Sums of squares for the interacting cluster chain

Each site n ∈ ℤ has a spin ½, with Pauli matrices Xₙ, Yₙ, Zₙ, and

H = Σₙ [−XₙZₙ₊₁Xₙ₊₂ − Zₙ − 2 ZₙZₙ₊₁].

Bound the ground-state energy per site, e, by writing H as a constant plus squares.

Bounds are rounded outwards (lower ones down, upper ones up), but values after ≈ are rounded to the nearest. Gaps come from the printed numbers.

Term by term, e ≥ −4. Anticommuting terms do better: (−X₁Z₂X₃ − 2Z₁Z₂)² = 5, which leaves −Z₁, so e ≥ −1 − √5 ≥ −3.237.

A square A†A has a nonnegative mean, and a Pauli string's lies in [−1, 1]. Write ≃ for equality once summed over translates.
A = 4 − 2Z₁ − 2Z₁Z₂ − X₁Z₂X₃ has A†A = 25 − 16Z₁ + 8Z₂ − 16Z₁Z₂ − 8X₁Z₂X₃ ≃ 25 − 8Z₁ − 16Z₁Z₂ − 8X₁Z₂X₃.
The summand of H is then ≃ 0.125 A†A − 3.125, so e ≥ −3.125.

A better choice:
B = 1 − 7iY₁X₃ − 7X₁Z₂X₃ + X₃Z₄X₅ has B†B = 100 − 98Z₁Z₂ − 14X₁Z₂X₃ + 2X₃Z₄X₅ − 14X₁Z₂Z₄X₅ ≃ 100 − 98Z₁Z₂ − 12X₁Z₂X₃ − 14X₁Z₂Z₄X₅.
C = 6 − 3Z₃ − 3Z₃Z₄ − X₁Z₂X₃ − X₃Z₄X₅ has C†C = 56 − 36Z₃ + 18Z₄ − 36Z₃Z₄ − 12X₁Z₂X₃ − 12X₃Z₄X₅ + 2X₁Z₂Z₄X₅ ≃ 56 − 18Z₁ − 36Z₁Z₂ − 24X₁Z₂X₃ + 2X₁Z₂Z₄X₅.
The summand of H is then ≃ (1/180) B†B + (7/180) C†C − 41/15 − (3/10) Z₁ − (1/18) Z₁Z₂, so e ≥ −41/15 − 3/10 − 1/18 = −139/45 ≈ −3.0889.

A better choice:
D = 11 − 10Z₁ − 7iY₁X₃ − 8X₁Z₂X₃ has D†D = 334 − 220Z₁ − 112Z₁Z₂ + 140X₁X₃ − 176X₁Z₂X₃.
E = 12 − 7Z₃ − 4Z₃Z₄ − 7iY₁X₃ − 8X₁Z₂X₃ has E†E = 322 − 168Z₃ + 56Z₄ − 112Z₁Z₂ − 96Z₃Z₄ − 98Y₁Y₃ − 192X₁Z₂X₃ − 56Y₁Y₃Z₄ ≃ 322 − 112Z₁ − 208Z₁Z₂ − 98Y₁Y₃ − 192X₁Z₂X₃ − 56Y₁Y₃Z₄.
F = 10 − 9Z₃ + 4Z₄ − 5Z₃Z₄ + 2iY₁X₃ − 2X₃Z₄X₅ has F†F = 230 − 220Z₃ + 170Z₄ − 172Z₃Z₄ + 36Y₁Y₃ − 16X₃X₅ − 40X₃Z₄X₅ + 20Y₁Y₃Z₄ ≃ 230 − 50Z₁ − 172Z₁Z₂ − 16X₁X₃ + 36Y₁Y₃ − 40X₁Z₂X₃ + 20Y₁Y₃Z₄.
The summand of H is then ≃ 0.00087 D†D + 0.00281 E†E + 0.00765 F†F − 2.9549 − 0.11138 Z₁ − 0.00228 Z₁Z₂ + 0.0006 X₁X₃ − 0.00002 Y₁Y₃ − 0.00136 X₁Z₂X₃ + 0.00436 Y₁Y₃Z₄, so e ≥ −3.0749, after subtracting the sizes of the leftover strings.

Matrix-product states of bond dimension χ give e ≤ −3.025 (χ = 2), −3.050565 (χ = 4) and −3.050580 (χ = 8 to 32). From its unrounded means, the best has ⟨D†D⟩ = 2.58, ⟨E†E⟩ = 2.9 and ⟨F†F⟩ = 0.90. With their weights these contribute 0.0022 + 0.0081 + 0.0069 = 0.0172 to its excess of about 0.0243 over −3.0749, and the leftover strings the rest. The best product state found has −3.000000, which puts the correlation energy at about 0.050580. Gaps to −3.050580 below are fractions of that.

A semidefinite program finds the best squares built from all strings, of limited length, in a window of sites, with leftover terms of H bounded by their size:

most factors | most sites spanned | window | strings | e ≥ | gap | time
1 | 1 | 4 | 13 | −4 | 19× | 0.02 s
1 | 1 | 12 | 37 | −4 | 19× | 0.02 s
2 | 2 | 4 | 40 | −3.103 | 104% | 0.03 s
2 | 2 | 10 | 112 | −3.0523 | 3.4% | 0.08 s
2 | 3 | 6 | 100 | −3.0559 | 11% | 0.07 s
3 | 3 | 4 | 112 | −3.103 | 104% | 0.05 s
3 | 3 | 6 | 208 | −3.0559 | 11% | 0.2 s
2 | 3 | 10 | 184 | −3.05106 | 0.95% | 0.2 s
3 | 3 | 8 | 304 | −3.05126 | 1.3% | 0.8 s
3 | 3 | 12 | 496 | −3.050629 | 0.097% | 5 s
3 | 4 | 6 | 397 | −3.0559 | 11% | 0.8 s
4 | 4 | 6 | 640 | −3.0559 | 11% | 3 s

So −3.050629 ≤ e ≤ −3.050580. The lower bound comes from the row (3, 3, 12), by a separate certificate that is not printed. The row (2, 3, 10) falls from −3.05106 to −3.0520 when the squares may not use Yₙ anywhere, −3.0518 without Xₙ, −3.05120 without ZₙYₙ₊₁, −3.05120 without YₙZₙ₊₁, −3.05116 without XₙZₙ₊₁, −3.05116 without ZₙXₙ₊₁, −3.05116 without YₙXₙ₊₂ and −3.05116 without XₙYₙ₊₂. Other strings, which it uses no more than these, were not tested.

uncertified mean | best row's optimum | trial state
XₙZₙ₊₁Xₙ₊₂ | 0.103 | 0.102
Zₙ | 0.989 | 0.989
ZₙZₙ₊₁ | 0.979 | 0.979
XₙXₙ₊₂ | 0.100 | 0.100
YₙYₙ₊₂ | −0.098 | −0.098
YₙYₙ₊₂Zₙ₊₃ | −0.098 | −0.098